A lower bound worked in full for hydrazoic acid (HNNN), (4e, 3o)

The model geometry is planar Cs, with these bond lengths in Å: N1–N2 1.23; N2–N3 1.13; N1–H 0.99. Angles: N1–N2–N3 180°, H–N1–N2 116°. H is the Coulomb Hamiltonian of 4 electrons in the 3 natural orbitals of a ¹A′ CASSCF/cc-pVDZ solution, with 9 inner orbitals (9 a′) kept full.

Orbitals (Cs labels; main atomic weights):
1 (a″): π(N–N); N2 2p 56%, N1 2p 33%
2 (a″): mixed π; N3 2p 53%, N1 2p 43%
3 (a″): π*(N–N); N2 2p 40%, N3 2p 35%

With E_pq = Σ_σ a†_pσ a_qσ, and leaving out the constant energy of the nuclei and inner orbitals, H = Σ h_pq E_pq + ½ Σ (pq|rs)(E_pq E_rs − δ_qr E_ps). The integrals below, rounded to whole millihartrees (mEh), define this finite model, whose lower bounds say nothing about the continuum. Those not related to them by permutation symmetry are zero.
h₁₁ = −1917, h₂₂ = −1579, h₃₃ = −1373, h₁₂ = −89, h₁₃ = −101, h₂₃ = −30
(11|11) = 518, (22|22) = 453, (33|33) = 508, (11|22) = 416, (11|33) = 478, (22|33) = 458
(12|12) = 114, (13|13) = 107, (23|23) = 154
(11|12) = −6, (11|13) = 69, (11|23) = 52, (12|13) = 41, (12|22) = 21, (12|23) = −110, (12|33) = 34, (13|22) = −30, (13|23) = 7, (13|33) = 26, (22|23) = −33, (23|33) = −23

Enclose its lowest singlet energy E by a trial state and a certificate short enough to check.

Energy bounds are rounded outwards (lower ones down, upper ones up), and floors on eigenvalues are rounded down. Gaps come from the printed energies.

The determinant Φ with occupations |220⟩ has E₀ = 2h₁₁ + 2h₂₂ + (11|11) + (22|22) + 4(11|22) − 2(12|12) = −4585. These orthogonal functions have its spin:
E₃₂²Φ/2, with coupling to Φ (23|23) = 154, lies −2h₂₂ + 2h₃₃ − (22|22) + (33|33) − 4(11|22) + 4(11|33) + 2(12|12) − 2(13|13) = 729 above it
E₃₁²Φ/2, with coupling to Φ (13|13) = 107, lies −2h₁₁ + 2h₃₃ − (11|11) + (33|33) − 4(11|22) + 4(22|33) + 2(12|12) − 2(23|23) = 1166 above it
On Φ and these, H − E₀ has the lower triangle [0; 154, 729; 107, 114, 1166]. The coefficients 1, −0.19, −0.07 give E ≤ −4585 − 38.4373/1.041 ≤ −4621.92. Full CI, which is numerically exact, gives E ≤ −4621.933, so the correlation energy E₀ − E is 36.933 mEh.

On 4 electrons, H is a sum over pairs of K = (h + h′)/3 + v, where h and h′ act on the pair's two electrons and v is their repulsion. A singlet has on average 3 singlet and 3 triplet pairs. Each costs at least K's lowest eigenvalue for its spin (the D condition). The normalized pair 11 has 2×(−1917)/3 + 518 = −760.0, and 12 has (−1917 − 1579)/3 + 416 ± 114. Here are K's blocks, as rounded lower triangles, each with a floor on its eigenvalues that was proved by exact elimination.
Singlet 11, 12, 13, 22, 23, 33: [−760.0; −50.4, −635.3; 50.0, 83.0, −511.7; 114.0, −12.3, −155.6, −599.7; 58.0, −173.7, 11.3, −60.8, −372.0; 107.0, 9.9, −10.8, 154.0, −46.7, −407.3] ≥ −880.9
Triplet 12, 13, 23: [−863.3; 1.0, −725.7; −46.3, −2.7, −680.0] ≥ −874.4
So E ≥ −3×880.9 − 3×874.4 = −5265.9, a gap of 1744% of the correlation energy.

Holes give the Q condition. The full shell has the Fock elements F₁₁ = −1917 + 518 + 2×416 − 114 + 2×478 − 107 = 168, F₂₂ = −1579 + 453 + 2×416 − 114 + 2×458 − 154 = 354, F₃₃ = −1373 + 508 + 2×478 − 107 + 2×458 − 154 = 746, F₁₂ = −13, F₁₃ = 44 and F₂₃ = −23, and the energy tr(h + F) = −3601. Its 2 holes have −F for h and the same repulsion, and form one singlet pair.
Singlet 11, 12, 13, 22, 23, 33: [182.00; 9.90, 8.00; 35.36, 116.00, −329.00; 114.00, 48.08, −155.56, −255.00; 57.98, −184.00, 54.00, −14.14, −488.00; 107.00, 9.90, −25.46, 154.00, 0, −984.00] ≥ −1020.94
So E ≥ −3601 − 1020.94 = −4621.94, which is exact but for rounding, since any state of one pair is allowed.